Raising a lower bound a few operators at a time: two C–H σ bonds and one C–N σ bond of dimethylamine with its C3–H10 bond stretched to 2.80 Å

Dimethylamine (C₂H₇N, SMILES CNC, with its heavy atoms numbered from the left), with its C3–H10 bond stretched from 1.09 to 2.80 Å. Bond lengths in Å: N–C3 1.45; C3–H9 1.10. We keep 6 electrons in 6 localized RHF/cc-pVDZ orbitals, and freeze the other 20. Filled in the mean field: 1 = σ(N–C3), 2 = σ(C3–H9), 3 = σ(C3–H10). Empty: 4 = σ*(C3–H10), 5 = σ*(C3–H9), 6 = σ*(N–C3).

Let a_p and b_p remove an up and a down electron from orbital p, and E_pq = a_p†a_q + b_p†b_q. Then H = Σ h_pq E_pq + ½ Σ (pq|rs) (E_pq E_rs − δ_qr E_ps) is defined by these rounded integrals, with h_pq = h_qp and (pq|rs) = (qp|rs) = (rs|pq). Any others are set to zero. That can drop small repulsion integrals, apart from their mean field, which we add to h. With that and the rounding, this H is only a model of the active space. Energies are in millihartree.
h11 = −2929, h22 = −2764, h33 = −1733, h44 = −2012, h55 = −1863, h66 = −1957, h12 = −138, h13 = −18, h14 = 16, h15 = −29, h16 = 193, h23 = −4, h24 = 4, h25 = −266, h26 = 65, h34 = −456, h35 = −46, h36 = 43, h45 = −5, h46 = 12, h56 = 9
(11|11) = 757, (11|22) = 398, (11|33) = 264, (11|44) = 378, (11|55) = 399, (11|66) = 676, (22|22) = 707, (22|33) = 275, (22|44) = 380, (22|55) = 634, (22|66) = 421, (33|33) = 385, (33|44) = 379, (33|55) = 268, (33|66) = 270, (44|44) = 447, (44|55) = 370, (44|66) = 391, (55|55) = 624, (55|66) = 420, (66|66) = 661
(12|12) = 13, (13|13) = 8, (14|14) = 17, (15|15) = 15, (16|16) = 169, (23|23) = 16, (24|24) = 28, (25|25) = 152, (26|26) = 23, (34|34) = 158, (35|35) = 12, (36|36) = 10, (45|45) = 22, (46|46) = 24, (56|56) = 22
(11|12) = 19, (11|13) = −7, (11|14) = −11, (11|15) = −10, (11|16) = 44, (11|24) = −11, (11|25) = 88, (11|26) = −38, (11|34) = 129, (11|36) = −28, (11|45) = −33, (11|56) = −9, (22|12) = 10, (22|14) = −10, (22|15) = 26, (22|16) = −90, (22|23) = −20, (22|24) = −12, (22|25) = 17, (22|34) = 135, (22|35) = 36, (22|45) = −9, (22|46) = 26, (33|13) = 9, (33|14) = 11, (33|16) = −39, (33|23) = 16, (33|24) = 15, (33|25) = 41, (33|34) = −43, (33|35) = −9, (33|45) = 13, (33|46) = −13, (33|56) = 8, (44|12) = 9, (44|13) = 9, (44|14) = 7, (44|16) = −69, (44|23) = 13, (44|24) = 10, (44|25) = 84, (44|34) = 43, (44|56) = 12, (55|14) = −7, (55|15) = 20, (55|16) = −87, (55|23) = −19, (55|24) = −10, (55|34) = 129, (55|35) = 34, (55|45) = −12, (55|46) = 20, (66|12) = 13, (66|14) = −8, (66|15) = −11, (66|16) = 30, (66|24) = −6, (66|25) = 99, (66|26) = −26, (66|34) = 135, (66|36) = −24, (66|45) = −29, (66|46) = 6
(12|15) = 9, (12|16) = −11, (12|25) = 13, (12|26) = −15, (12|56) = −12, (13|14) = 11, (13|16) = −13, (13|24) = 7, (13|34) = 6, (13|36) = −6, (13|46) = −12, (14|23) = 7, (14|24) = 10, (14|36) = −10, (14|45) = 6, (14|46) = −17, (15|16) = −7, (15|25) = −8, (15|26) = −10, (15|56) = −15, (16|25) = −37, (16|34) = −39, (16|56) = −12, (23|24) = 19, (23|25) = 19, (23|45) = 12, (23|46) = −7, (24|25) = 8, (24|26) = 6, (24|35) = 9, (24|45) = 20, (24|46) = −10, (24|56) = 6, (25|26) = −6, (25|34) = 43, (25|35) = −12, (25|56) = 10, (26|56) = 18, (34|35) = 16, (34|36) = −13, (34|45) = −15, (34|46) = 8, (34|56) = 7, (35|45) = 10, (36|46) = 13, (45|46) = −6

E₀ is the lowest energy of this finite-basis H for 6 electrons with total spin 0. ⟨H⟩ is linear in the moments γ_pq = ⟨E_pq⟩ and Γ(pq|rs) = ⟨E_pq E_rs⟩ − δ_qr γ_ps, the spin-free one- and two-electron reduced density matrices (RDMs). As H is real, we can take the state to be real, with γ_pq = γ_qp and Γ(pq|rs) = Γ(rs|pq) = Γ(qp|sr). Minimizing ⟨H⟩ over all values of the moments that meet a chosen set of necessary conditions is a semidefinite program, and gives a lower bound (the variational 2-RDM method, or bootstrap).

Our operators are the excitations E_pq, the triplet excitations M_pq = √6 b_p†a_q, the singlet pairs S_pq = b_q a_p + b_p a_q, the triplet pairs T_pq = √6 a_q a_p, the hole pairs S† and T†, and c_p = √2 a_p and c†. The square roots only clear fractions. Averaging a state over all directions of its spin leaves γ and Γ unchanged, so we always do so, for trial states too. Then γ and Γ determine the averages of our operators' products. Normal ordering gives
⟨E_pq†E_rs⟩ = δ_pr γ_qs + Γ(qp|rs)
⟨M_pq†M_rs⟩ = 3δ_pr γ_qs − Γ(qp|rs) − 2Γ(qs|rp)
⟨S_pq†S_rs⟩ = Γ(pr|qs) + Γ(ps|qr)
⟨T_pq†T_rs⟩ = Γ(pr|qs) − Γ(ps|qr)
For holes, add 2δ_pq w_rs + 2δ_rs w_pq − δ_ps w_rq − δ_rq w_ps to each Γ(pq|rs), where w = δ − γ.

The N-representability conditions that we impose are:
- Sum rules, two for the number of electrons and one for the total spin: Σ γ_pp = 6, Σ_r Γ(pq|rr) = 5γ_pq and Σ_r Γ(pr|rq) = −γ_pq.
- Box bounds: 0 ≤ γ_pp ≤ 2, 0 ≤ Γ(pp|qq) ≤ 4, and any other γ is within ±1 and Γ within ±2.
- ⟨A†A⟩ ≥ 0 for each single operator A above.
- The square O†O has ⟨O†O⟩ ≥ 0 for every real combination O of the operators in a chosen basis, so that their moment matrix ⟨A†B⟩ is positive semidefinite. It has a block for each type of operator, and the constant 1 counts as type E. Complete blocks give the P (S, T), Q (S†, T†) and G (E, M) conditions.

This H is small enough to diagonalize, so we do that first. To make a trial state, we take the main kets of the exact lowest state, and optimize and round their amplitudes. This trial state, which we don't normalize, gives an upper bound. In its kets, pq creates the singlet pair a_p†b_q† + a_q†b_p†, and pp creates a_p†b_p†.
ψ = 500|11 22 33⟩ − 232|11 22 44⟩ + 57|11 22 34⟩ − 44|11 33 55⟩ − 43|22 33 66⟩ − 34|11 22 45⟩ + 21|11 22 46⟩ + 20|11 44 55⟩ + 20|22 44 66⟩ − 11|13 22 46⟩ + 10|11 23 45⟩ + 9|11 22 35⟩ + 9|11 25 44⟩ + 8|16 25 33⟩ − 6|11 22 55⟩ − 6|11 34 55⟩ + 5|11 23 44⟩ − 5|11 25 33⟩ − 5|11 33 44⟩ − 5|16 22 44⟩ − 5|22 34 66⟩ − 4|11 22 36⟩ − 4|11 23 55⟩ − 4|11 25 34⟩ − 4|11 33 45⟩ − 4|11 33 66⟩ − 4|12 33 55⟩ − 4|14 22 33⟩ + 4|15 26 33⟩ − 4|16 25 44⟩ + 4|33 55 66⟩ + 3|11 35 44⟩ + 3|12 33 44⟩ + 3|16 22 33⟩ − 3|22 33 55⟩ + 3|22 45 66⟩ + 2|11 22 56⟩ − 2|12 33 66⟩ − 2|15 26 44⟩ − 2|22 36 44⟩ − |23 45 66⟩
Its energy is U ≈ −9442.013, and its correlation energy, counted from its first ket, is 113. The orbitals hold 1.98, 1.98, 1.61, 0.38, 0.03 and 0.02 electrons. By the gap we mean U minus the lower bound, and by a gain or loss a rise or fall of the lower bound. We also solve with complete blocks beforehand, and use that bound and E₀ to judge our progress and decide when to stop.

We start from 36 operators, and add 25 by a quick search that, after each solve, takes the candidate with the highest estimated gain per operator. That gives this basis:
Complete blocks: S, T†
Block E: E15, E16, E25, E34, E43, E52, E61, E65
Block M: M11, M12, M13, M14, M15, M16, M22, M23, M24, M33, M56
Block S†: S11†, S16†, S22†, S33†, S34†, S44†
The bound is then −9578.9.

At each step we look for single operators or small groups that would rule out the current minimizer, and shortlist them, mainly by cheap estimates that use ψ. We try each candidate by solving again, and keep the one that raises the bound most per operator. Those that we show or work through are picked afterwards: the winner, and a sample that favours large gains and violations. Choices are made before rounding, and ties or very near ties are broken arbitrarily. Gains, losses and computed bounds follow from the rounded gaps, so a very small gain or loss shows as zero. Moments, matrix entries, weights and other diagnostics are each rounded from unrounded values, so they can disagree in the last digits, or show as zero when small. Numbers are computed in floating point unless they are called proved. Proved bounds are rounded outwards, and the windows between them come from the printed numbers, as do percentages. By the minimizer we mean the optimal moments, taken near their analytic centre if they aren't unique.

The dual solution is a certificate: it writes ⟨H⟩ as the bound plus nonnegative terms, such as weighted squares. A term's slack is its value in ψ, so the slacks add up to the gap and show where the bound, or ψ, falls short. In a tight certificate, an operator's square can therefore have a large weight only if the operator nearly annihilates ψ. A certificate's split into squares isn't unique, so squares that we quote in different places can come from different splits. If a square averages to −v at the minimizer, forcing it up to zero should raise the bound by about kv²/2, where k is its stiffness. A new operator often gains more than that, since it allows other squares too. One extra solve gives the stiffness of every square: 1/k = gᵀ(∇²Φ)⁻¹g, where g is the gradient of that average with respect to the independent moments, and Φ = −μ Σ log det is the interior-point solver's barrier, summed over the blocks and scalar inequalities, at the central path's point with μ = gap/200.

Step 1. The gap is 136.9. We try 30 candidates, and show 10.
Slack in each block or other part of the certificate, leaving out any that rounds to zero: single operators 1, E 11, M 6, S 75, S† 7, T† 37.
Terms with most slack, taking at most one from each block: the square of S55 − 0.71 S25 + 0.57 S66 + 0.4 S35 + … with weight 70 has 21; the square of T34† − 0.69 T24† + 0.52 T23† + 0.42 T35† + … with weight 25 has 16; the square of E16 − 0.8 E25 − 0.49 E34 − 0.43 E43 + … with weight 65 has 10.
(a) The minimizer has Γ(11|11) = 1.80 (1.98 in ψ), Γ(16|16) = −0.41 (−0.17 in ψ; coefficient 169 in ⟨H⟩, counting every term with this moment), γ11 = 1.897, γ66 = 0.11 and Γ(66|66) = 0.10. For O = S11† + 0.2 S66†,
⟨O†O⟩ = [4 − 4γ11 + 2Γ(11|11)] + 0.04[4 − 4γ66 + 2Γ(66|66)] + 0.8Γ(16|16) = 0.012 + 0.150 − 0.328 = −0.166, against 0.052 in ψ.
Adding S66† would give the enlarged matrix the lowest eigenvalue −0.18, whose eigenvector's square has stiffness 530, which suggests a gain of 8.6. It gains 11.5.
(b) The minimizer has Γ(13|23) = 0.43 (0.00 in ψ; coefficient 0 in ⟨H⟩), γ33 = 1.40 (1.61 in ψ), Γ(11|33) = 2.73, Γ(13|31) = −1.35, Γ(22|33) = 2.66 and Γ(23|32) = −1.26. For O = M23 + 0.6 M31,
⟨O†O⟩ = [3γ33 − 2Γ(22|33) − Γ(23|32)] + 0.36[3γ11 − 2Γ(11|33) − Γ(13|31)] − 3.6Γ(13|23) = 0.14 + 0.57 − 1.55 = −0.84, against 0.44 in ψ.
Adding M31 would give eigenvalue −1.0 and stiffness 1.1, so we expect 0.6. It gains 3.5.
(c) The minimizer has Γ(25|66) = −0.41 (0.00 in ψ; coefficient 198 in ⟨H⟩), Γ(22|66) = 0.22, Γ(26|62) = −0.11, Γ(26|65) = 0.40, Γ(55|66) = 0.12 and Γ(56|65) = −0.11. For O = M26 − 0.8 M56,
⟨O†O⟩ = [3γ66 − 2Γ(22|66) − Γ(26|62)] + 0.64[3γ66 − 2Γ(55|66) − Γ(56|65)] + 1.6[2Γ(25|66) + Γ(26|65)] = 0.00 + 0.13 − 0.67 = −0.54, against 0.040 in ψ.
Adding M26 would give eigenvalue −0.42 and stiffness 55, so we expect 4.9. It gains 7.8.
Gains from other candidates: E35 → 5.5; E35 and E66 → 15.6; M21 → 1.9; M36 → 5.6; M42 → 2.8; M66 → 4.7; T36 and T56 → 5.2.
We keep S66†, which puts a singlet pair into σ*(N–C3). To see why S11† and S66† go together, note that S11†|22 33 66⟩ = S66†|11 22 33⟩. These kets have amplitudes −43 and 500 in ψ, so they cancel in S11† + 0.086 S66†. Its square averages to 0.00032 in ψ, against 0.029 for S11† alone. The new certificate has S66† in the square of S11† + 0.74 S16† + 0.16 S66† + 0.12 S22† + …, with weight 79, and its cross terms with S66† supply 49 of the coefficient 169 of Γ(16|16) in ⟨H⟩.

Step 2. The gap is 125.4. We try 29 candidates, and show 7.
The off-diagonal moments that lower the minimizer's energy most, relative to ψ, are Γ(25|66) = −0.42 (0.00 in ψ; coefficient 198 in ⟨H⟩), Γ(25|25) = −0.38 (−0.17 in ψ; coefficient 152 in ⟨H⟩) and Γ(11|25) = −0.21 (−0.06 in ψ; coefficient 176 in ⟨H⟩).
The minimizer has γ33 = 1.41 (1.61 in ψ) and Γ(16|33) = −0.36 (0.02 in ψ; coefficient −78 in ⟨H⟩). For A = M13, B = M14 and C = M63,
⟨A†A⟩ = 3γ33 − 2Γ(11|33) − Γ(13|31) = 0.08
⟨A†B⟩ = 3γ34 − 2Γ(11|34) − Γ(13|41) = 0.11, ⟨B†B⟩ = 3γ44 − 2Γ(11|44) − Γ(14|41) = 0.19
⟨A†C⟩ = −Γ(13|36) − 2Γ(16|33) = 0.60, ⟨B†C⟩ = −Γ(14|36) − 2Γ(16|34) = −0.36, ⟨C†C⟩ = 3γ33 − 2Γ(33|66) − Γ(36|63) = 4.11
So O = A − 0.6B − 0.2C has ⟨O†O⟩ = −0.15, against 0.22 in ψ.
Adding M63 would give eigenvalue −0.12 and stiffness 230, so we expect 1.7. It gains 2.5.
Other candidates:
add | lowest eigenvector of the enlarged matrix | eigenvalue −v | eigenvector's square in ψ | k | kv²/2 | gain
E26, E56 | 0.7 E26 − 0.7 E56 + 0.05 E25 + … | −0.41 | 0.011 | 98 | 8.2 | 9.0
E66 | 0.7 E66 + 0.6 E25 + 0.2 E52 + 0.2 E34 + … | −0.46 | 0.088 | 44 | 4.7 | 6.7
M21 | 0.7 M21 + 0.6 M13 − 0.3 M14 + 0.2 M16 + … | −1.9 | 0.04 | 0.67 | 1.2 | 2.4
M26 | 0.7 M26 − 0.6 M56 − 0.3 M24 − 0.1 M22 + … | −0.45 | 0.024 | 54 | 5.5 | 8.8
S35† | 0.7 S22† + 0.5 S35† + 0.4 S34† − 0.3 S33† + … | −0.19 | 0.076 | 84 | 1.5 | 8.2
T26, T36, T56 | 0.7 T56 − 0.6 T36 + 0.3 T26 | −1.0 | 0.02 | 16 | 8.0 | 9.1
We keep M26, which moves an electron from σ*(N–C3) to σ(C3–H9) and flips its spin. Since M26 puts an electron into the nearly full σ(C3–H9), it nearly annihilates ψ, and its square averages to only 0.0022 there. The new certificate has M26 in the square of M26 − 0.73 M56 + 0.5 M12 − 0.32 M24 + …, with weight 22, and its cross terms with M26 supply 65 of the coefficient 198 of Γ(25|66) in ⟨H⟩.

Step 3. The gap is 116.6. We try 29 candidates, and show 12.
(a) The minimizer has Γ(35|66) = 0.51 (0.00 in ψ; coefficient 0 in ⟨H⟩), γ55 = 0.15, γ66 = 0.08, Γ(35|53) = 0.02 and Γ(66|66) = 0.05. For O = E35 − E66,
⟨O†O⟩ = [γ55 + Γ(35|53)] + [γ66 + Γ(66|66)] − 2Γ(35|66) = 0.17 + 0.13 − 1.02 = −0.72, against 0.048 in ψ.
Adding E35 and E66 would give eigenvalue −0.56 and stiffness 51, so we expect 8.0. They gain 8.9, and separately they gain 3.8 and 0.7.
(b) The minimizer has Γ(35|56) = 0.37 (0.00 in ψ; coefficient 0 in ⟨H⟩) and Γ(56|65) = −0.08. For O = E65 − 0.9 E35,
⟨O†O⟩ = [γ55 + Γ(56|65)] + 0.81[γ55 + Γ(35|53)] − 1.8Γ(35|56) = 0.07 + 0.14 − 0.67 = −0.46, against 0.037 in ψ.
Adding E35 would give eigenvalue −0.35 and stiffness 48, so we expect 2.9. It gains 3.8.
(c) The minimizer has Γ(12|13) = 0.40 (0.00 in ψ; coefficient 0 in ⟨H⟩), γ11 = 1.92, γ33 = 1.41, Γ(11|22) = 3.71, Γ(11|33) = 2.76, Γ(12|21) = −1.83 and Γ(13|31) = −1.36. For O = M13 + M21,
⟨O†O⟩ = [3γ33 − 2Γ(11|33) − Γ(13|31)] + [3γ11 − 2Γ(11|22) − Γ(12|21)] − 6Γ(12|13) = 0.07 + 0.17 − 2.40 = −2.16, against 0.09 in ψ.
Adding M21 would give eigenvalue −1.3 and stiffness 0.78, so we expect 0.7. It gains 10.5.
Gains from other candidates: E21 → 2.7; E36, E55 and E56 → 10.3; E44 → 4.2; M31 → 3.3; S15† → 2.4; S35† → 7.8; S45† → 6.5; S55† → 7.3; T36 and T56 → 4.0.
We keep M21, which moves an electron from σ(N–C3) to σ(C3–H9) and flips its spin. Since M21 puts an electron into the nearly full σ(C3–H9), it nearly annihilates ψ, and its square averages to only 0.056 there. The new certificate has M21 in the square of M26 − 0.9 M56 + 0.8 M21 + 0.6 M12 + …, with weight 18, and its cross terms with M21 supply −59 of the coefficient −180 of Γ(16|22) in ⟨H⟩.

Step 4. The gap is 106.1. We try 29 candidates, and show 10.
The minimizer has Γ(12|52) = −0.15 (0.00 in ψ; coefficient 26 in ⟨H⟩), γ22 = 1.88 (1.98 in ψ), γ55 = 0.14, Γ(11|22) = 3.73, Γ(12|21) = −1.84, Γ(22|55) = 0.08 and Γ(25|52) = −0.02. For O = M12 − 0.8 M25,
⟨O†O⟩ = [3γ22 − 2Γ(11|22) − Γ(12|21)] + 0.64[3γ55 − 2Γ(22|55) − Γ(25|52)] + 4.8Γ(12|52) = 0.02 + 0.18 − 0.72 = −0.52, against 0.080 in ψ.
Adding M25 would give eigenvalue −0.55 and stiffness 30, so we expect 4.5. It gains 6.2.
Other candidates:
add | eigenvector | −v | in ψ | k | kv²/2 | gain
E33 | 0.8 E16 − 0.4 E34 − 0.3 E65 + 0.2 E33 + … | −0.061 | 0.085 | 630 | 1.2 | 3.0
E35 | 0.6 E35 − 0.6 E65 − 0.3 E15 − 0.3 E16 + … | −0.27 | 0.029 | 54 | 2.0 | 2.9
E35, E66 | 0.7 E35 − 0.6 E66 − 0.4 E65 − 0.2 E15 + … | −0.51 | 0.025 | 48 | 6.2 | 7.4
M31 | 0.8 M23 + 0.6 M31 + 0.2 M16 + 0.06 M56 + … | −1.6 | 0.40 | 1.3 | 1.7 | 3.8
M32 | 0.8 M13 + 0.6 M32 + 0.09 M16 + 0.07 M22 + … | −1.6 | 0.42 | 1.2 | 1.5 | 3.0
M35 | 0.6 M35 − 0.5 M12 − 0.4 M22 − 0.3 M13 + … | −0.30 | 0.027 | 31 | 1.4 | 3.0
M36 | 0.7 M36 + 0.7 M56 − 0.2 M26 − 0.1 M33 + … | −0.49 | 0.034 | 42 | 5.0 | 6.0
S35† | 0.7 S22† + 0.5 S35† + 0.4 S34† − 0.2 S33† + … | −0.19 | 0.080 | 79 | 1.4 | 7.5
T36, T56 | 0.7 T36 − 0.7 T56 | −0.90 | 0.022 | 13 | 5.3 | 3.9
We keep S35†, which puts a singlet pair into σ(C3–H10) and σ*(C3–H9).

Step 5. The gap is 98.6. We try 29 candidates, and show 11.
Slack by part: single operators 1, E 9, M 7, S 52, S† 6, T† 24.
Terms with most slack: the square of S55 − 0.65 S25 + 0.41 S15 + 0.29 S45 + … with weight 78 has 14; the square of T34† + 0.37 T35† + 0.34 T23† + 0.17 T25† + … with weight 41 has 10.
(a) The minimizer has Γ(25|44) = −0.29 (−0.03 in ψ; coefficient 168 in ⟨H⟩) and Γ(44|56) = −0.22 (0.00 in ψ; coefficient 24 in ⟨H⟩). For A = E25, B = E65, C = E44 and D = E52,
⟨A†A⟩ = γ55 + Γ(25|52) = 0.11
⟨A†B⟩ = Γ(25|56) = −0.01, ⟨B†B⟩ = γ55 + Γ(56|65) = 0.04
⟨A†C⟩ = Γ(25|44) = −0.29, ⟨B†C⟩ = Γ(44|56) = −0.22, ⟨C†C⟩ = γ44 + Γ(44|44) = 1.01
⟨A†D⟩ = Γ(25|25) = −0.37, ⟨B†D⟩ = Γ(25|65) = 0.01, ⟨C†D⟩ = Γ(25|44) = −0.29, ⟨D†D⟩ = γ22 + Γ(25|52) = 1.87
So O = A + 0.7B + 0.4C + 0.2D has ⟨O†O⟩ = −0.19, against 0.13 in ψ.
Adding E44 would give eigenvalue −0.17 and stiffness 180, so we expect 2.6. It gains 7.2.
(b) The minimizer has Γ(13|23) = 0.61 (0.00 in ψ; coefficient 0 in ⟨H⟩), γ11 = 1.93, γ22 = 1.89, γ33 = 1.40, Γ(11|22) = 3.73, Γ(12|21) = −1.84 and Γ(33|33) = 1.28. For O = S12† − 0.7 S33†,
⟨O†O⟩ = [2 − γ11 − γ22 + Γ(11|22) + Γ(12|21)] + 0.49[4 − 4γ33 + 2Γ(33|33)] − 2.8Γ(13|23) = 0.07 + 0.47 − 1.71 = −1.17, against 0.35 in ψ.
Adding S12† would give eigenvalue −0.84 and stiffness 4.4, so we expect 1.6. It gains 6.9.
(c) The minimizer has Γ(22|22) = 1.790 (1.98 in ψ), Γ(25|25) = −0.37 (−0.17 in ψ; coefficient 152 in ⟨H⟩), γ22 = 1.886, γ55 = 0.12 and Γ(55|55) = 0.08. For O = S22† + 0.2 S55†,
⟨O†O⟩ = [4 − 4γ22 + 2Γ(22|22)] + 0.04[4 − 4γ55 + 2Γ(55|55)] + 0.8Γ(25|25) = 0.036 + 0.147 − 0.296 = −0.113, against 0.051 in ψ.
Adding S55† would give eigenvalue −0.13 and stiffness 700, so we expect 5.9. It gains 6.1.
Gains from other candidates: E13 → 2.6; E35 → 3.1; M31 → 4.5; M32 → 3.4; M36 → 5.1; M45 → 2.3; S45† → 3.4; T34 and T45 → 1.7.
We keep E44, which counts the electrons in σ*(C3–H10). The new certificate has E44 in the square of E25 − 0.8 E16 + 0.44 E65 + 0.25 E52 + 0.18 E44 + …, with weight 69, and its cross terms with E44 supply 31 of the coefficient 168 of Γ(25|44) in ⟨H⟩.

Step 6. The gap is 91.4. We try 29 candidates, and show 7.
Off the diagonal, the energy is lowered most by Γ(34|66) = −0.25 (0.00 in ψ; coefficient 270 in ⟨H⟩), Γ(11|25) = −0.26 (−0.06 in ψ; coefficient 176 in ⟨H⟩), Γ(25|25) = −0.37 (−0.17 in ψ; coefficient 152 in ⟨H⟩) and Γ(16|16) = −0.32 (−0.17 in ψ; coefficient 169 in ⟨H⟩).
add | eigenvector | −v | in ψ | k | kv²/2 | gain
E35, E66 | 0.7 E35 − 0.5 E66 − 0.4 E65 − 0.3 E34 + … | −0.58 | 0.038 | 45 | 7.6 | 10.1
M31 | 0.8 M23 + 0.6 M31 + 0.3 M16 − 0.2 M24 + … | −1.1 | 0.37 | 2.0 | 1.2 | 6.1
M32 | 0.8 M13 + 0.6 M32 − 0.2 M14 + 0.1 M16 + … | −1.1 | 0.38 | 1.8 | 1.1 | 4.1
M41 | 0.9 M24 − 0.3 M41 + 0.2 M22 − 0.2 M11 + … | −0.42 | 0.46 | 19 | 1.7 | 4.1
M54 | 0.6 M24 + 0.5 M22 + 0.3 M21 − 0.3 M54 + … | −0.10 | 0.066 | 180 | 0.9 | 1.7
S12† | 0.8 S12† − 0.5 S33† + 0.3 S34† + 0.1 S35† + … | −0.80 | 0.22 | 5.7 | 1.8 | 9.3
S55† | S22† + 0.2 S55† + 0.1 S33† + 0.1 S44† + … | −0.13 | 0.049 | 720 | 6.1 | 5.8
We keep S12†, which puts a singlet pair into σ(N–C3) and σ(C3–H9). The new certificate has S12† in the square of S12† + 0.94 S22† + 0.75 S34† + 0.17 S44† + …, with weight 13, and its cross terms with S12† supply 9.0 of the coefficient 20 of Γ(14|24) in ⟨H⟩.

Step 7. The gap is 82.1. We try 30 candidates, and show 10.
add | eigenvector | −v | in ψ | k | kv²/2 | gain
E12 | 0.7 E12 + 0.5 E25 − 0.4 E15 − 0.3 E65 + … | −0.19 | 0.016 | 190 | 3.4 | 5.5
E35 | 0.7 E35 − 0.6 E65 − 0.2 E15 − 0.2 E16 + … | −0.40 | 0.028 | 46 | 3.7 | 4.1
E66 | 0.7 E66 + 0.6 E34 + 0.4 E43 + 0.2 E25 + … | −0.47 | 0.059 | 8.3 | 0.9 | 2.3
M25 | 0.7 M25 − 0.6 M12 − 0.3 M23 + 0.2 M22 + … | −0.44 | 0.050 | 23 | 2.2 | 3.2
M36 | 0.7 M36 + 0.6 M56 + 0.2 M23 + 0.1 M24 + … | −0.39 | 0.034 | 37 | 2.8 | 5.3
S25† | 0.7 S25† − 0.7 S22† + 0.1 S12† − 0.1 S35† + … | −0.23 | 0.030 | 94 | 2.5 | 3.5
S25†, S55† | 0.8 S22† − 0.6 S25† + 0.2 S55† − 0.1 S12† + … | −0.34 | 0.038 | 94 | 5.4 | 10.8
S45† | 0.8 S22† + 0.4 S33† + 0.2 S45† + 0.2 S44† + … | −0.11 | 0.088 | 250 | 1.5 | 3.1
S55† | S22† + 0.2 S55† + 0.1 S33† + 0.1 S35† + … | −0.13 | 0.045 | 660 | 5.6 | 6.3
T36, T46 | 0.7 T46 + 0.7 T36 | −0.78 | 0.025 | 3.6 | 1.1 | 0.6
We keep S55†, which puts a singlet pair into σ*(C3–H9). Note that S22†|11 33 55⟩ = S55†|11 22 33⟩. These kets have amplitudes −44 and 500 in ψ, so they cancel in S22† + 0.088 S55†. Its square averages to 0.0014 in ψ, against 0.031 for S22† alone. The new certificate has S55† in the square of S22† + 0.25 S16† + 0.21 S11† + 0.15 S55† + …, with weight 67, and its cross terms with S55† supply 41 of the coefficient 152 of Γ(25|25) in ⟨H⟩.

Step 8. The gap is 75.8. We try 30 candidates, and show 9.
(a) The minimizer has Γ(35|56) = 0.40 (0.00 in ψ; coefficient 0 in ⟨H⟩) and Γ(36|55) = −0.40 (0.00 in ψ; coefficient 0 in ⟨H⟩). For A = T56, B = T35 and C = T36,
⟨A†A⟩ = Γ(55|66) − Γ(56|65) = 0.13
⟨A†B⟩ = Γ(35|56) − Γ(36|55) = 0.80, ⟨B†B⟩ = Γ(33|55) − Γ(35|53) = 0.03
⟨A†C⟩ = Γ(35|66) − Γ(36|65) = 0.83, ⟨B†C⟩ = Γ(33|56) − Γ(35|63) = 0.26, ⟨C†C⟩ = Γ(33|66) − Γ(36|63) = 0.11
So O = A − 0.7B − 0.6C has ⟨O†O⟩ = −1.7, against 0.04 in ψ.
Adding T35, T36 and T56 would give eigenvalue −0.92 and stiffness 15, so we expect 6.3. They gain 7.8.
(b) The minimizer has γ25 = −0.108 (−0.03 in ψ; coefficient −532 in ⟨H⟩), Γ(22|22) = 1.84 (1.98 in ψ), Γ(22|25) = 0.013 (−0.03 in ψ; coefficient 34 in ⟨H⟩), γ22 = 1.897, γ55 = 0.10, Γ(22|55) = 0.03 and Γ(25|52) = −0.01. For O = S25† − 0.9 S22†,
⟨O†O⟩ = [2 − γ22 − γ55 + Γ(22|55) + Γ(25|52)] + 0.81[4 − 4γ22 + 2Γ(22|22)] − 1.8[2Γ(22|25) − 2γ25] = 0.02 + 0.07 − 0.44 = −0.35, against 0.042 in ψ.
Adding S25† would give eigenvalue −0.27 and stiffness 88, so we expect 3.2. It gains 4.5.
(c) The minimizer has Γ(35|66) = 0.43 (0.00 in ψ; coefficient 0 in ⟨H⟩), γ66 = 0.07, Γ(33|66) = 0.09, Γ(36|63) = −0.02, Γ(36|65) = −0.41, Γ(55|66) = 0.07 and Γ(56|65) = −0.06. For O = M36 + 0.9 M56,
⟨O†O⟩ = [3γ66 − 2Γ(33|66) − Γ(36|63)] + 0.81[3γ66 − 2Γ(55|66) − Γ(56|65)] − 1.8[2Γ(35|66) + Γ(36|65)] = 0.05 + 0.11 − 0.81 = −0.65, against 0.068 in ψ.
Adding M36 would give eigenvalue −0.41 and stiffness 41, so we expect 3.4. It gains 5.8.
Gains from other candidates: E35 → 4.7; E36 → 1.6; E55 → 0.8; M25 → 3.6; S24† → 2.0; T36, T46 and T56 → 5.9.
We keep M36, which moves an electron from σ*(N–C3) to σ(C3–H10) and flips its spin. The new certificate has M36 in the square of M36 + 0.83 M24 + 0.82 M11 + 0.42 M14 + …, with weight 12, and its cross terms with M36 supply −20 of the coefficient −24 of Γ(13|64) in ⟨H⟩.

Step 9. The gap is 70.0. We try 30 candidates, and show 10.
Slack by part: E 7, M 7, S 34, S† 6, T† 16.
Terms with most slack: the square of S25 + 0.42 S45 − 0.38 S16 − 0.26 S55 + … with weight 85 has 10; the square of T34† − 0.4 T13† + 0.38 T25† + 0.38 T16† + … with weight 25 has 8; the square of E16 − 0.78 E25 − 0.38 E34 − 0.36 E65 + … with weight 90 has 6.
(a) The minimizer has Γ(35|56) = 0.48 (0.00 in ψ; coefficient 0 in ⟨H⟩), γ55 = 0.10, Γ(35|53) = −0.01 and Γ(56|65) = −0.05. For O = E35 − E65,
⟨O†O⟩ = [γ55 + Γ(35|53)] + [γ55 + Γ(56|65)] − 2Γ(35|56) = 0.09 + 0.05 − 0.96 = −0.82, against 0.039 in ψ.
Adding E35 would give eigenvalue −0.43 and stiffness 48, so we expect 4.4. It gains 5.9.
(b) The minimizer has γ66 = 0.07, Γ(33|66) = 0.06, Γ(36|55) = −0.48, Γ(36|63) = −0.01 and Γ(55|55) = 0.05. For O = M36 + 0.9 M55,
⟨O†O⟩ = [3γ66 − 2Γ(33|66) − Γ(36|63)] + 0.81[3γ55 − 3Γ(55|55)] − 1.8[2Γ(35|56) + Γ(36|55)] = 0.10 + 0.12 − 0.86 = −0.64, against 0.047 in ψ.
Adding M55 would give eigenvalue −0.43 and stiffness 48, so we expect 4.4. It gains 7.0.
(c) The minimizer has Γ(16|33) = −0.17 (0.02 in ψ; coefficient −78 in ⟨H⟩) and Γ(16|16) = −0.30 (−0.17 in ψ; coefficient 169 in ⟨H⟩). For A = E16, B = E25, C = E61 and D = E33,
⟨A†A⟩ = γ66 + Γ(16|61) = 0.0664
⟨A†B⟩ = Γ(16|52) = −0.049, ⟨B†B⟩ = γ55 + Γ(25|52) = 0.089
⟨A†C⟩ = Γ(16|16) = −0.299, ⟨B†C⟩ = Γ(16|25) = 0.105, ⟨C†C⟩ = γ11 + Γ(16|61) = 1.94
⟨A†D⟩ = Γ(16|33) = −0.169, ⟨B†D⟩ = Γ(25|33) = −0.10, ⟨C†D⟩ = Γ(16|33) = −0.17, ⟨D†D⟩ = γ33 + Γ(33|33) = 2.84
So O = A + 0.4B + 0.14C + 0.1D has ⟨O†O⟩ = −0.011, against 0.043 in ψ.
Adding E33 would give eigenvalue −0.037 and stiffness 990, so we expect 0.7. It gains 2.0.
Gains from other candidates: E55 → 3.2; E66 → 3.8; M34 → 1.7; M35 and M45 → 12.0; M35, M45 and M65 → 15.5; S25† → 5.3; T35 and T56 → 4.0.
We keep M55, which flips the spin in σ*(C3–H9).

Step 10. The gap is 63.0. We try 29 candidates, and show 6.
add | eigenvector | −v | in ψ | k | kv²/2 | gain
E55 | 0.7 E55 − 0.6 E34 − 0.4 E43 − 0.1 E44 + … | −0.44 | 0.056 | 7.3 | 0.7 | 1.4
E66 | 0.7 E66 + 0.6 E34 + 0.4 E43 + 0.2 E25 + … | −0.47 | 0.063 | 8.1 | 0.9 | 1.7
M35, M45 | 0.6 M45 + 0.6 M35 − 0.3 M22 + 0.2 M16 + … | −0.63 | 0.028 | 25 | 5.0 | 10.8
M45 | 0.7 M45 − 0.4 M22 + 0.3 M16 − 0.3 M26 + … | −0.29 | 0.033 | 49 | 2.1 | 4.9
S23† | 0.5 S23† − 0.5 S22† + 0.5 S34† + 0.3 S11† + … | −0.057 | 0.010 | 340 | 0.6 | 1.2
T36, T46 | 0.7 T36 + 0.7 T46 | −0.77 | 0.027 | 3.6 | 1.1 | 0.8
We keep M35 and M45.

Step 11. The gap is 52.2. We try 32 candidates, and show 13.
Terms with most slack: the square of S25 − 0.86 S45 − 0.83 S55 − 0.66 S15 + … with weight 36 has 7; the square of E25 − 0.95 E16 + 0.48 E34 + 0.36 E43 + … with weight 68 has 6.
(a) The minimizer has Γ(12|52) = −0.12 (0.00 in ψ; coefficient 26 in ⟨H⟩), γ22 = 1.92 (1.98 in ψ), γ55 = 0.08, Γ(12|21) = −1.90 and Γ(25|52) = 0.01. For O = E12 + 0.7 E25,
⟨O†O⟩ = [γ22 + Γ(12|21)] + 0.49[γ55 + Γ(25|52)] + 1.4Γ(12|52) = 0.020 + 0.044 − 0.168 = −0.104, against 0.028 in ψ.
Adding E12 would give eigenvalue −0.14 and stiffness 220, so we expect 2.2. It gains 4.2.
(b) The minimizer has Γ(11|25) = −0.25 (−0.06 in ψ; coefficient 176 in ⟨H⟩). For A = E25, B = E11, C = E22 and D = E52,
⟨A†A⟩ = γ55 + Γ(25|52) = 0.09
⟨A†B⟩ = Γ(11|25) = −0.25, ⟨B†B⟩ = γ11 + Γ(11|11) = 3.85
⟨A†C⟩ = γ25 + Γ(22|25) = −0.08, ⟨B†C⟩ = Γ(11|22) = 3.80, ⟨C†C⟩ = γ22 + Γ(22|22) = 3.79
⟨A†D⟩ = Γ(25|25) = −0.27, ⟨B†D⟩ = Γ(11|25) = −0.25, ⟨C†D⟩ = Γ(22|25) = 0.02, ⟨D†D⟩ = γ22 + Γ(25|52) = 1.92
So O = A + 0.8B − 0.8C + 0.2D has ⟨O†O⟩ = −0.27, against 0.067 in ψ.
Adding E11 and E22 would give eigenvalue −0.15 and stiffness 370, so we expect 4.2. They gain 8.5, and separately they gain 0.3 and 0.5.
(c) The minimizer has γ25 = −0.101 (−0.03 in ψ; coefficient −532 in ⟨H⟩), Γ(22|25) = 0.016 (−0.03 in ψ; coefficient 34 in ⟨H⟩), Γ(22|22) = 1.87 (1.98 in ψ), γ22 = 1.916 and Γ(22|55) = 0.01. For O = S25† − 0.9 S22†,
⟨O†O⟩ = [2 − γ22 − γ55 + Γ(22|55) + Γ(25|52)] + 0.81[4 − 4γ22 + 2Γ(22|22)] − 1.8[2Γ(22|25) − 2γ25] = 0.02 + 0.06 − 0.42 = −0.34, against 0.042 in ψ.
Adding S25† would give eigenvalue −0.26 and stiffness 75, so we expect 2.5. It gains 3.4.
Gains from other candidates: E22, E33 and E55 → 6.9; E33 → 1.7; E35 and E45 → 2.9; E45 and E46 → 1.6; M25 → 3.6; M65 → 1.6; M66 → 1.4; S36† → 2.2; S45† → 2.6; T24 and T25 → 1.4.
We keep E12, which moves an electron from σ(C3–H9) to σ(N–C3). The new certificate has E12 in the square of E12 − 0.84 E65 + 0.77 E16 + 0.31 E25 + …, with weight 33, and its cross terms with E12 supply 21 of the coefficient 26 of Γ(12|52) in ⟨H⟩.

Step 12. The gap is 48.0. We try 32 candidates, and show 12.
(a) The minimizer has Γ(11|25) = −0.22 (−0.06 in ψ; coefficient 176 in ⟨H⟩) and Γ(22|25) = 0.04 (−0.03 in ψ; coefficient 34 in ⟨H⟩). For A = E25, B = E11, C = E22 and D = E52,
⟨A†A⟩ = γ55 + Γ(25|52) = 0.08
⟨A†B⟩ = Γ(11|25) = −0.22, ⟨B†B⟩ = γ11 + Γ(11|11) = 3.85
⟨A†C⟩ = γ25 + Γ(22|25) = −0.05, ⟨B†C⟩ = Γ(11|22) = 3.80, ⟨C†C⟩ = γ22 + Γ(22|22) = 3.81
⟨A†D⟩ = Γ(25|25) = −0.28, ⟨B†D⟩ = Γ(11|25) = −0.22, ⟨C†D⟩ = Γ(22|25) = 0.04, ⟨D†D⟩ = γ22 + Γ(25|52) = 1.93
So O = A + 0.8B − 0.7C + 0.2D has ⟨O†O⟩ = −0.24, against 0.088 in ψ.
Adding E11 and E22 would give eigenvalue −0.14 and stiffness 360, so we expect 3.5. They gain 6.9, and separately they gain 0.3 and 0.7.
(b) The minimizer has Γ(22|25) = 0.04 (−0.03 in ψ; coefficient 34 in ⟨H⟩), γ25 = −0.10 (−0.03 in ψ; coefficient −532 in ⟨H⟩), Γ(22|22) = 1.89 (1.98 in ψ), γ22 = 1.922, γ55 = 0.07, Γ(22|55) = 0.00 and Γ(25|52) = 0.00. For O = S25† − 0.9 S22†,
⟨O†O⟩ = [2 − γ22 − γ55 + Γ(22|55) + Γ(25|52)] + 0.81[4 − 4γ22 + 2Γ(22|22)] − 1.8[2Γ(22|25) − 2γ25] = 0.01 + 0.07 − 0.50 = −0.42, against 0.042 in ψ.
Adding S25† would give eigenvalue −0.30 and stiffness 75, so we expect 3.4. It gains 4.3.
(c) The minimizer has Γ(22|25) = 0.042 (−0.03 in ψ; coefficient 34 in ⟨H⟩) and γ25 = −0.096 (−0.03 in ψ; coefficient −532 in ⟨H⟩). For O = M22 + 0.9 M25,
⟨O†O⟩ = [3γ22 − 3Γ(22|22)] + 0.81[3γ55 − 2Γ(22|55) − Γ(25|52)] + 1.8[3γ25 − 3Γ(22|25)] = 0.10 + 0.17 − 0.75 = −0.48, against 0.069 in ψ.
Adding M25 would give eigenvalue −0.34 and stiffness 29, so we expect 1.7. It gains 3.3.
Gains from other candidates: E11, E22 and E66 → 11.4; E33 → 1.0; E66 → 1.1; M31 → 1.2; M65 → 1.0; S15† → 0.9; S36† → 2.5; S45† → 2.4; T35, T45 and T56 → 0.7.
We keep S25†, which puts a singlet pair into σ(C3–H9) and σ*(C3–H9). The new certificate has S25† in the square of S16† + 0.5 S22† − 0.43 S12† − 0.3 S25† + …, with weight 80, and its cross terms with S25† supply 21 of the coefficient 26 of Γ(12|25) in ⟨H⟩.

Step 13. The gap is 43.7. We try 32 candidates, and show 13.
Slack by part: single operators 0.7, E 5.0, M 7.9, S 19.4, S† 5.7, T† 5.0.
(a) The minimizer has Γ(16|33) = −0.14 (0.02 in ψ; coefficient −78 in ⟨H⟩) and Γ(16|16) = −0.31 (−0.17 in ψ; coefficient 169 in ⟨H⟩). For A = E16, B = E33, C = E22 and D = E61,
⟨A†A⟩ = γ66 + Γ(16|61) = 0.063
⟨A†B⟩ = Γ(16|33) = −0.138, ⟨B†B⟩ = γ33 + Γ(33|33) = 3.03
⟨A†C⟩ = Γ(16|22) = 0.051, ⟨B†C⟩ = Γ(22|33) = 3.03, ⟨C†C⟩ = γ22 + Γ(22|22) = 3.83
⟨A†D⟩ = Γ(16|16) = −0.309, ⟨B†D⟩ = Γ(16|33) = −0.14, ⟨C†D⟩ = Γ(16|22) = 0.05, ⟨D†D⟩ = γ11 + Γ(16|61) = 1.94
So O = A + 0.3B − 0.2C + 0.2D has ⟨O†O⟩ = −0.045, against 0.088 in ψ.
Adding E22 and E33 would give eigenvalue −0.14 and stiffness 310, so we expect 3.0. They gain 9.9, and separately they gain 0.4 and 3.7.
(b) The minimizer has Γ(35|56) = 0.068 (0.00 in ψ; coefficient 0 in ⟨H⟩), Γ(35|53) = −0.06 (−0.01 in ψ; coefficient 12 in ⟨H⟩), γ55 = 0.068 and Γ(56|65) = −0.03. For O = E35 − 0.8 E65,
⟨O†O⟩ = [γ55 + Γ(35|53)] + 0.64[γ55 + Γ(56|65)] − 1.6Γ(35|56) = 0.008 + 0.024 − 0.109 = −0.077, against 0.030 in ψ.
Adding E35 would give eigenvalue −0.076 and stiffness 150, so we expect 0.4. It gains 0.8.
(c) The minimizer has γ44 = 0.45 (0.38 in ψ) and Γ(14|61) = 0.07 (0.03 in ψ; coefficient 0 in ⟨H⟩). For A = S14† and B = S16†,
⟨A†A⟩ = 2 − γ11 − γ44 + Γ(11|44) + Γ(14|41) = 0
⟨A†B⟩ = −γ46 + Γ(11|46) + Γ(14|61) = 0.042, ⟨B†B⟩ = 2 − γ11 − γ66 + Γ(11|66) + Γ(16|61) = 0.01
So O = A − 0.9B has ⟨O†O⟩ = −0.068, against 0.016 in ψ.
Adding S14† would give eigenvalue −0.12 and stiffness 50, so we expect 0.4. It gains 2.0.
Gains from other candidates: E11 and E33 → 9.0; E11, E33 and E66 → 9.1; E33 → 3.7; M31 and M61 → 2.8; M61 → 1.3; M65 → 1.2; M66 → 1.3; S36† → 2.4; S45† → 2.8; T24 and T25 → 1.6.
We keep E22 and E33. Note that E33|11 22 33⟩ = E22|11 22 33⟩. So this ket of ψ is annihilated by E33 − E22. Its square averages to 0.77 in ψ, against 3.2 for E33 alone. The new certificate has E22 in the square of E25 − 0.81 E16 + 0.44 E34 − 0.32 E33 + 0.27 E22 − 0.16 E61 + …, with weight 90, and its cross terms with E22 supply −46 of the coefficient −180 of Γ(16|22) in ⟨H⟩.

Step 14. The gap is 33.8. We try 29 candidates, and show 8.
Terms with most slack: the square of S66 − 0.97 S36 − 0.67 S56 + 0.4 S45 + … with weight 43 has 4.0; the square of E25 − 0.86 E16 + 0.41 E34 + 0.3 E43 + … with weight 95 has 3.5.
Off the diagonal, the energy is lowered most by Γ(16|16) = −0.26 (−0.17 in ψ; coefficient 169 in ⟨H⟩), Γ(25|25) = −0.24 (−0.17 in ψ; coefficient 152 in ⟨H⟩) and Γ(11|25) = −0.11 (−0.06 in ψ; coefficient 176 in ⟨H⟩).
add | eigenvector | −v | in ψ | k | kv²/2 | gain
E35 | 0.8 E35 + 0.3 E16 − 0.3 E65 − 0.3 E34 + … | −0.067 | 0.0093 | 170 | 0.4 | 0.9
E45 | 0.6 E34 − 0.6 E45 + 0.3 E65 − 0.3 E25 + … | −0.034 | 0.015 | 350 | 0.2 | 0.5
E46 | 0.7 E46 + 0.4 E34 − 0.3 E16 − 0.3 E25 + … | −0.049 | 0.012 | 300 | 0.4 | 0.7
M34 | 0.5 M33 − 0.4 M23 + 0.3 M34 + 0.3 M36 + … | −0.12 | 0.034 | 64 | 0.5 | 1.3
M54 | 0.7 M55 − 0.3 M33 − 0.3 M11 − 0.2 M54 + … | −0.030 | 0.018 | 500 | 0.2 | 0.7
S36† | 0.9 S11† − 0.4 S36† + 0.2 S34† + 0.1 S66† + … | −0.11 | 0.061 | 89 | 0.5 | 2.3
S45† | 0.7 S22† + 0.5 S33† + 0.3 S44† + 0.2 S45† + … | −0.051 | 0.029 | 620 | 0.8 | 2.4
T24, T25 | T25 − 0.2 T24 | −0.042 | 0.0049 | 940 | 0.8 | 1.4
We keep S45†, which puts a singlet pair into σ*(C3–H10) and σ*(C3–H9).

Step 15. The gap is 31.4. We try 29 candidates, and show 9.
add | eigenvector | −v | in ψ | k | kv²/2 | gain
E46 | 0.7 E46 − 0.4 E25 + 0.4 E34 − 0.3 E16 + … | −0.049 | 0.012 | 300 | 0.4 | 0.6
M34 | 0.5 M33 − 0.5 M23 + 0.4 M34 − 0.4 M13 + … | −0.15 | 0.046 | 61 | 0.7 | 1.6
M43 | 0.7 M33 + 0.3 M36 + 0.3 M22 + 0.1 M43 + … | −0.065 | 0.019 | 150 | 0.3 | 1.3
M54 | 0.8 M55 + 0.3 M22 − 0.3 M33 − 0.2 M54 + … | −0.031 | 0.016 | 680 | 0.3 | 0.8
M61 | 0.7 M16 − 0.4 M13 + 0.3 M14 − 0.1 M61 + … | −0.040 | 0.027 | 290 | 0.2 | 0.6
S14† | 0.7 S14† + 0.6 S33† + 0.3 S44† − 0.2 S16† + … | −0.11 | 0.011 | 38 | 0.2 | 1.0
S36† | 0.9 S11† − 0.4 S36† + 0.2 S34† + 0.1 S66† + … | −0.10 | 0.059 | 96 | 0.5 | 2.1
T24, T25 | T25 − 0.2 T24 | −0.035 | 0.0039 | 1300 | 0.8 | 1.3
T25, T34, T45 | 0.7 T45 − 0.5 T25 − 0.4 T34 | −0.12 | 0.008 | 63 | 0.5 | 0.6
We keep S36†, which puts a singlet pair into σ(C3–H10) and σ*(N–C3). The new certificate has S36† in the square of S34† − 0.73 S33† + 0.41 S11† − 0.17 S36† + …, with weight 76, and its cross terms with S36† supply −21 of the coefficient −26 of Γ(13|16) in ⟨H⟩.

Step 16. The gap is 29.26. We try 30 candidates, and show 5.
Gains from some candidates: M34 → 1.10; M34 and M43 → 2.04; S23† → 1.20; S24† → 1.13; T24 and T25 → 1.36.
A larger group can help where its members can't. So when progress is slow, we may also add many of a block's operators at once, and repeatedly drop those that the certificate needs least. Of the groups along the way that are small enough for one step (never over 14) and keep over 15% of the gain that the pruning starts with, we take the one that gains most per operator. Blocks that are hardly violated or lack fewer than four operators are left out. A dash means that the operators added gain too little to be worth pruning, or that pruning left no such group.
block | lowest eigenvalue if complete | missing operators | gain from all | group left by pruning | its gain | per operator
E | −0.16 | 25 | 15.45 | 1, E55 | 3.87 | 1.94
M | −0.25 | 19 | 10.43 | M25, M34, M42, M43, M44, M52, M54, M61, M65, M66 | 7.63 | 0.76
S† | −0.15 | 8 | 7.97 | S13†, S14†, S23†, S24† | 4.52 | 1.13
T | −0.19 | 15 | 5.65 | T24, T25 | 1.36 | 0.68
We keep the constant and E55.

In tables, O combines the new operators, and perhaps some already in the basis, so that its square has a negative average at the minimizer.

Steps 17 to 23, showing only what we keep:
step | gap | add | O | ⟨O†O⟩ | in ψ | gain
17 | 25.39 | E35 | E16 + E35 + 0.2 E61 | −0.053 | 0.037 | 1.89
18 | 23.50 | M44 | M22 + 0.8 M55 + 0.6 M33 + 0.6 M44 − 0.6 M45 | −0.032 | 0.027 | 1.20
19 | 22.30 | S23† | S22† − 0.9 S23† + 0.2 S35† + 0.1 S55† | −0.028 | 0.010 | 0.88
20 | 21.42 | S14† | S14† + 0.8 S33† + 0.3 S44† | −0.15 | 0.053 | 0.90
21 | 20.52 | S24† | S24† − 0.7 S34† + 0.2 S33† | −0.034 | 0.020 | 1.02
22 | 19.50 | S56† | S12† + 0.9 S22† + 0.1 S55† − 0.1 S56† + 0.06 S44† | −0.012 | 0.022 | 0.92
23 | 18.58 | S13†, S46† | S13† + 0.6 S24† − 0.1 S46† | −0.028 | 0.013 | 1.34

Step 24. The gap is 17.24. We try 31 candidates, and show 4.
Off the diagonal, the energy is lowered most by Γ(25|25) = −0.22 (−0.17 in ψ; coefficient 152 in ⟨H⟩), Γ(16|16) = −0.21 (−0.17 in ψ; coefficient 169 in ⟨H⟩) and γ34 = 0.099 (0.094 in ψ; coefficient −912 in ⟨H⟩).
Gains from some candidates: E26 → 0.23; E62 → 0.19; S26† → 0.56; T24 and T25 → 0.23.
We again try pruning whole blocks.
block | lowest eigenvalue if complete | missing operators | gain from all | group left by pruning | its gain | per operator
E | −0.13 | 22 | 5.59 | E13, E14, E21, E23, E24, E26, E32, E42, E45, E46, E51, E54, E64 | 4.22 | 0.32
M | −0.12 | 18 | 5.06 | M25, M34, M52, M61 | 2.29 | 0.57
T | −0.11 | 15 | 1.32 | – | – | –
We keep M25, M34, M52 and M61.

With 31 operators added, the bound is −9456.96 and the gap is 14.95. We stop here to keep the program small.

To judge what completing one block would gain, we can add up kv²/2 over the negative eigenvectors that it would have at the last minimizer:
block | lowest eigenvalue | Σ kv²/2 | gain
E | −0.12 | 1.6 | 5.99
M | −0.11 | 1.6 | 2.77
S† | −0.0088 | 0.10 | 0.25
T | −0.12 | 0.48 | 1.59
Completing every block, which gives all of P, Q and G, would leave a gap of 6.39. Adding the T1 and T2 conditions as well, ⟨O†O + OO†⟩ ≥ 0 for every cubic O, would leave 0.909.

To see which of the first 18 choices still matter, we take each out of the final basis in turn:
operators | gain when added | loss if removed now
S66† | 11.5 | 3.25
M26 | 8.8 | 2.35
M21 | 10.5 | 0.67
S35† | 7.5 | 3.16
E44 | 7.2 | 1.89
S12† | 9.3 | 7.58
S55† | 6.3 | 4.23
M36 | 5.8 | 0.49
M55 | 7.0 | 1.67
M35, M45 | 10.8 | 1.59
E12 | 4.2 | 1.09
S25† | 4.3 | 0.89
E22, E33 | 9.9 | 7.06
S45† | 2.4 | 1.46
S36† | 2.1 | 1.59
1, E55 | 3.87 | 3.31
E35 | 1.89 | 0.77
M44 | 1.20 | 1.69

A cheaper search takes the candidate with the highest score per operator at each step, without trying the others. Let −v be the lowest eigenvalue that the candidate's block would have at the minimizer, and s the average in ψ of that eigenvector's square. To offset the factors √6, we divide the violations in blocks M, T and T† by 3 before comparing them. From the same start, each score picks up to 13 operators, and stops sooner if it finds no candidate that fits. These are its picks, and the gap after each:
By the violation v: S23† → 134.5; S12† → 127.5; S24† → 121.5; E66 → 114.8; E35 → 105.6; S25† → 90.6; S15† → 88.2; E45 → 86.0; S35† → 78.8; E22 and E33 → 51.8; S26† → 50.8; S36† → 47.5.
By the relative violation v/(v + s): M21 → 135.0; M26 → 117.5; M36 → 111.3; E35 → 107.9; M35 → 102.8; M66 → 97.8; M45 → 93.6; S15† → 91.8; S13† → 89.5; S25† → 86.7; S23† → 84.1; S24† → 79.2; E36 → 78.7.
By their product v²/(v + s): S23† → 134.5; S24† → 128.6; S12† → 121.5; E66 → 114.8; E35 → 105.6; S25† → 90.6; S15† → 88.2; E45 → 86.0; S26† → 81.7; S35† → 74.5; E44 → 62.5; S14† → 60.0; E46 → 58.5.
By the estimate kv²/2, capped at gap × v/(v + s): S66† → 125.4; S55† → 118.2; E35 and E66 → 103.0; E22 and E33 → 84.6; E11 → 68.7; E12 → 62.9; M42 → 57.8; S12† → 54.5; S35† → 45.0; S25† → 38.9; S13† → 37.1.
The search above left 43.7 after 13 operators.

The sum-of-squares certificate for the conditions that we chose, rounded to rational numbers and verified in exact arithmetic, proves E₀ ≥ −9456.97. These are some of its main squares:
weight | operator | slack
292 | E16 − 0.33 E22 − 0.32 E55 + 1.05 + … | 0.8
216 | E25 − 0.33 E55 − 0.26 E22 + 0.98 + … | 0.8
124 | S11† + 0.16 S12† + 0.12 S16† + 0.1 S66† + … | 0.4
120 | E22 + 0.97 E55 + 0.6 E33 − 3.19 + … | 0.4
114 | S22† − 0.16 S23† − 0.15 S25† − 0.14 S24† + … | 0.7
103 | S34† − 0.56 S33† + 0.18 S25† + 0.15 S35† + … | 0.2
The sum E22 + E55 counts the electrons in σ(C3–H9) and σ*(C3–H9) together, and that number fluctuates much less than its parts: its variance is 0.0094 in ψ, against 0.035 for E22 alone.

With the trial state, we have proved −9456.97 ≤ E₀ ≤ −9442.01, a window of 14.96, or 13% of ψ's correlation energy. Our earlier diagonalization gave E₀ ≈ −9442.85, so the lower bound is off by 14.12 and the upper by 0.84.